Ising chain, with J₁, J₂, J₃, J₄, K, L and h

An infinite chain has spins σ = ±1. The energy is the sum over i of w = J₁σᵢ₋₁σᵢ + J₂σᵢ₋₂σᵢ + J₃σᵢ₋₃σᵢ + J₄σᵢ₋₄σᵢ + Kσᵢ₋₂σᵢ₋₁σᵢ + Lσᵢ₋₃σᵢ₋₁σᵢ − hσᵢ. Bound the least energy per site, E₀, over all sequences, for (J₁, J₂, J₃, J₄, K, L, h) = (2, 1, 1, 2, −1, −2, 4), (−6, 9, 7, 6, −6, −6, 6) and (4, −1, 1, 3, −1, 1, 2).

A sequence is a walk v → v′ on 16 states, the last four symbols, and w(x) is the cost of appending x. For any function u, u(v′) − u(v) telescopes, so E₀ ≥ min [w + u(v′) − u(v)] over all steps. Any cycle's mean cost is an upper bound, and the best u reaches the minimum mean cycle.

For (2, 1, 1, 2, −1, −2, 4), no step is cheaper than appending + to −−−−, so E₀ ≥ −2 − 1 − 1 − 2 − 1 − 2 − 4 = −13. Howard's policy iteration chooses one step p from each state, at first the cheapest. It keeps the best cycle, reroutes the states that miss it, and solves u(v) = w − (cycle mean) + u(v′) along p. The next round takes the steps of least w + u(v′). The table gives each round's p, after rerouting, and its u.

v | w(+) | w(−) | p₁ | u₁ | p₂ | u₂ | p₃ | u₃ | p₄ | u₄
++++ | −1 | 1 | − | −26/3 | − | 0 | − | 0 | − | 0
+++− | 1 | −1 | − | −34/3 | − | −24/7 | − | −15/4 | − | −15/4
++−+ | −1 | 1 | + | 0 | − | −4/7 | − | 3/4 | − | 3/4
++−− | −3 | 3 | + | −12 | − | −34/7 | + | −11/2 | + | −11/2
+−++ | 1 | −1 | − | −2/3 | + | 6/7 | + | 3/2 | + | 3/2
+−+− | −5 | 5 | + | −22/3 | − | −4 | + | −3 | + | −3
+−−+ | 1 | −1 | − | −32/3 | − | −48/7 | − | −21/4 | − | −21/4
+−−− | −9 | 9 | + | −22 | + | −72/7 | + | −9 | + | −9
−+++ | −5 | 5 | + | −12 | + | −18/7 | + | −9/4 | + | −9/4
−++− | −3 | 3 | + | −4/3 | − | 4/7 | + | 1/2 | − | 1/4
−+−+ | −5 | 5 | + | −4 | + | −12/7 | + | −3/4 | + | −3/4
−+−− | −7 | 7 | + | −16 | + | −80/7 | + | −19/2 | + | −19/2
−−++ | −3 | 3 | + | −40/3 | + | −22/7 | + | −5/2 | + | −5/2
−−+− | −9 | 9 | + | −34/3 | + | −58/7 | + | −7 | + | −7
−−−+ | −3 | 3 | + | −44/3 | + | −26/7 | + | −11/4 | + | −11/4
−−−− | −13 | 13 | + | −26 | + | −100/7 | + | −13 | + | −13

Gaps are relative to the full range of the energy per site, from the minimum to the maximum mean cycle, 63/4.
Round 1: repeating (+−+) gives E₀ ≤ −5/3. The worst step, +−++ → −+++, gives E₀ ≥ 1 − 12 + 2/3 = −31/3, a gap of 55%.
Round 2: repeating (−−−++++) gives E₀ ≤ −17/7. The worst step, ++−− → +−−+, gives E₀ ≥ −3 − 48/7 + 34/7 = −5, a gap of 16%.
Round 3: repeating (−−+−++++) gives E₀ ≤ −11/4. The worst step, −++− → ++−−, gives E₀ ≥ 3 − 11/2 − 1/2 = −3, a gap of 1.6%.
Round 4: repeating (−−+−++++) gives E₀ ≤ −11/4. Take u = u₄. Then no excess Δ = w + u(v′) − u(v) + 11/4 is negative:

v | u | Δ(+) | Δ(−)
++++ | 0 | 7/4 | 0
+++− | −15/4 | 33/4 | 0
++−+ | 3/4 | 5/2 | 0
++−− | −11/2 | 0 | 9/4
+−++ | 3/2 | 0 | 1/2
+−+− | −3 | 0 | 5/4
+−−+ | −21/4 | 13/2 | 0
+−−− | −9 | 0 | 31/4
−+++ | −9/4 | 0 | 25/4
−++− | 1/4 | 1/4 | 0
−+−+ | −3/4 | 0 | 11/2
−+−− | −19/2 | 0 | 41/4
−−++ | −5/2 | 0 | 17/2
−−+− | −7 | 0 | 37/4
−−−+ | −11/4 | 0 | 3/2
−−−− | −13 | 0 | 63/4

Δ vanishes along −−+− → −+−+ → +−++ → −+++ → ++++ → +++− → ++−− → +−−+ → −−+−, which repeats (++++−−+−), so E₀ = (K + L − 2J₄ − h)/4 = −11/4. No other cycle ties. A cheapest fault, …(++++−−+−) ++−−+− (++++−−+−)…, pays 1/2 on +−++ → −++−. Now vary h ≥ 0 alone. As E₀ is concave, certificates at the crossings and limits (not shown) prove the whole table.

a ground state | E₀ | range
(++−−−+−) | (h − 19)/7 | 0 ≤ h ≤ 1/3
(++−−+−) | −8/3 | 1/3 ≤ h ≤ 11/3
(++++−−+−) | (−7 − h)/4 | 11/3 ≤ h ≤ 19/3
(+) | 3 − h | h ≥ 19/3

For (−6, 9, 7, 6, −6, −6, 6), no step is cheaper than appending − to +++−, so E₀ ≥ −6 − 9 − 7 − 6 − 6 − 6 + 6 = −34.

v | w(+) | w(−) | p₁ | u₁ | p₂ | u₂ | p₃ | u₃ | p₄ | u₄
++++ | −2 | 2 | + | 0 | − | −52/5 | − | 0 | − | 0
+++− | 34 | −34 | − | −100 | − | −116/5 | − | −124/7 | − | −124/7
++−+ | −8 | 8 | + | −20 | − | 168/5 | + | 152/7 | + | 148/7
++−− | 4 | −4 | − | −68 | − | 0 | − | 4/7 | − | 4/7
+−++ | −4 | 4 | + | −14 | − | 18/5 | − | 14 | + | 94/7
+−+− | 8 | −8 | − | −46 | − | 74/5 | + | 234/7 | − | 142/7
+−−+ | −10 | 10 | + | −34 | + | 82/5 | + | 50/7 | + | 50/7
+−−− | −22 | 22 | + | −66 | + | −34/5 | + | −78/7 | + | −78/7
−+++ | −14 | 14 | + | −12 | − | 8/5 | + | 12/7 | + | 12/7
−++− | 22 | −22 | − | −88 | − | −56/5 | − | −40/7 | − | −40/7
−+−+ | −20 | 20 | + | −32 | + | −28/5 | + | 68/7 | + | 64/7
−+−− | −8 | 8 | + | −40 | − | 12 | − | 88/7 | − | 88/7
−−++ | −16 | 16 | + | −26 | − | 78/5 | + | 10/7 | + | 10/7
−−+− | −4 | 4 | + | −34 | + | 6/5 | + | 150/7 | + | 146/7
−−−+ | −22 | 22 | + | −46 | + | 22/5 | + | −34/7 | + | −34/7
−−−− | −34 | 34 | + | −78 | + | −94/5 | + | −162/7 | + | −162/7

Gaps are relative to the full range, 348/7.
Round 1: repeating (+) gives E₀ ≤ −2. The worst step, ++++ → +++−, gives E₀ ≥ 2 − 100 = −98, a gap of 193%.
Round 2: repeating (−++−−) gives E₀ ≤ −54/5. The worst step, ++−+ → +−++, gives E₀ ≥ −8 + 18/5 − 168/5 = −38, a gap of 55%.
Round 3: repeating (−−−++++) gives E₀ ≤ −110/7. The worst step, +−+− → −+−−, gives E₀ ≥ −8 + 88/7 − 234/7 = −202/7, a gap of 26%.
Round 4: repeating (−−−++++) gives E₀ ≤ −110/7. Take u = u₄. Then no excess Δ = w + u(v′) − u(v) + 110/7 is negative:

v | u | Δ(+) | Δ(−)
++++ | 0 | 96/7 | 0
+++− | −124/7 | 620/7 | 0
++−+ | 148/7 | 0 | 160/7
++−− | 4/7 | 184/7 | 0
+−++ | 94/7 | 0 | 4/7
+−+− | 142/7 | 88/7 | 0
+−−+ | 50/7 | 0 | 276/7
+−−− | −78/7 | 0 | 180/7
−+++ | 12/7 | 0 | 72/7
−++− | −40/7 | 452/7 | 0
−+−+ | 64/7 | 0 | 328/7
−+−− | 88/7 | 16/7 | 0
−−++ | 10/7 | 0 | 172/7
−−+− | 146/7 | 0 | 80/7
−−−+ | −34/7 | 0 | 444/7
−−−− | −162/7 | 0 | 348/7

Δ vanishes along +−−− → −−−+ → −−++ → −+++ → ++++ → +++− → ++−− → +−−−, which repeats (++++−−−), so E₀ = (3J₁ − J₂ − 5J₃ − 5J₄ + K + L − h)/7 = −110/7. No other cycle ties. A cheapest fault, …(++++−−−) +++−−− (++++−−−)…, pays 72/7 on −+++ → +++−. Now vary J₂ alone.

a ground state | E₀ | range
(+) | J₂ − 11 | J₂ ≤ −3
(++++−−−) | (−101 − J₂)/7 | −3 ≤ J₂ ≤ 18
(+++−−−) | (−33 − J₂)/3 | 18 ≤ J₂ ≤ 21
(++−−−) | (−27 − 3J₂)/5 | 21 ≤ J₂ ≤ 57/2
(++−−) | 6 − J₂ | J₂ ≥ 57/2

For (4, −1, 1, 3, −1, 1, 2), no step is cheaper than appending − to ++−+, so E₀ ≥ −4 − 1 − 1 − 3 − 1 − 1 + 2 = −9.

v | w(+) | w(−) | p₁ | u₁ | p₂ | u₂ | p₃ | u₃ | p₄ | u₄
++++ | 5 | −5 | − | −8 | − | 1 | − | −16/5 | − | −16/5
+++− | −3 | 3 | + | −6 | + | 3/2 | + | −14/5 | + | −14/5
++−+ | 9 | −9 | − | −6 | − | 0 | − | −22/5 | − | −22/5
++−− | −3 | 3 | + | −8 | + | 3 | + | −8/5 | + | −8/5
+−++ | 1 | −1 | − | −10 | − | −1 | − | −26/5 | − | −26/5
+−+− | −3 | 3 | + | 0 | − | 9/2 | − | 0 | − | 0
+−−+ | 5 | −5 | − | −8 | − | 3/2 | − | −16/5 | − | −16/5
+−−− | −3 | 3 | + | −6 | + | 9 | + | 26/5 | + | 22/5
−+++ | −1 | 1 | + | −6 | + | 9/2 | + | 2/5 | + | 2/5
−++− | −9 | 9 | + | −12 | + | −9/2 | + | −44/5 | + | −44/5
−+−+ | 3 | −3 | − | 0 | + | 13/2 | − | 8/5 | − | 8/5
−+−− | −9 | 9 | + | −14 | + | −3 | + | −38/5 | + | −38/5
−−++ | −5 | 5 | + | −8 | + | 4 | + | 0 | + | 0
−−+− | −9 | 9 | + | −6 | + | 2 | + | −14/5 | + | −14/5
−−−+ | −1 | 1 | + | −6 | + | 15/2 | + | 18/5 | − | 14/5
−−−− | −9 | 9 | + | −12 | + | 3 | + | −4/5 | + | −8/5

Gaps are relative to the full range, 68/5.
Round 1: repeating (+−) gives E₀ ≤ −3. The worst step, +−+− → −+−−, gives E₀ ≥ 3 − 14 = −11, a gap of 59%.
Round 2: repeating (−−+−++−+) gives E₀ ≤ −9/2. The worst step, −+−+ → +−+−, gives E₀ ≥ −3 + 9/2 − 13/2 = −5, a gap of 3.7%.
Round 3: repeating (−+−+−) gives E₀ ≤ −23/5. The worst step, −−−+ → −−+−, gives E₀ ≥ 1 − 14/5 − 18/5 = −27/5, a gap of 5.9%.
Round 4: repeating (−+−+−) gives E₀ ≤ −23/5. Take u = u₄. Then no excess Δ = w + u(v′) − u(v) + 23/5 is negative:

v | u | Δ(+) | Δ(−)
++++ | −16/5 | 48/5 | 0
+++− | −14/5 | 0 | 44/5
++−+ | −22/5 | 64/5 | 0
++−− | −8/5 | 0 | 68/5
+−++ | −26/5 | 56/5 | 0
+−+− | 0 | 16/5 | 0
+−−+ | −16/5 | 64/5 | 0
+−−− | 22/5 | 0 | 8/5
−+++ | 2/5 | 0 | 12/5
−++− | −44/5 | 0 | 104/5
−+−+ | 8/5 | 4/5 | 0
−+−− | −38/5 | 0 | 128/5
−−++ | 0 | 0 | 4/5
−−+− | −14/5 | 0 | 44/5
−−−+ | 14/5 | 4/5 | 0
−−−− | −8/5 | 0 | 68/5

Δ vanishes along −+−− → +−−+ → −−+− → −+−+ → +−+− → −+−−, which repeats (+−+−−), so E₀ = (J₂ + J₃ + 3K + h − 3J₁ − 3J₄ − L)/5 = −23/5. No other cycle ties. A cheapest fault, …(+−+−−) +−++−+−− (+−+−−)…, pays 4/5 on −+−+ → +−++. Now vary L alone.

a ground state | E₀ | range
(++−−−+−) | (7L − 4)/7 | L ≤ −30/7
(++−+−) | (L − 20)/5 | −30/7 ≤ L ≤ −5/2
(++−+−−+−) | −9/2 | −5/2 ≤ L ≤ 1/2
(+−+−−) | (−22 − L)/5 | 1/2 ≤ L ≤ 26/7
(+++−+−−) | (−10 − 7L)/7 | L ≥ 26/7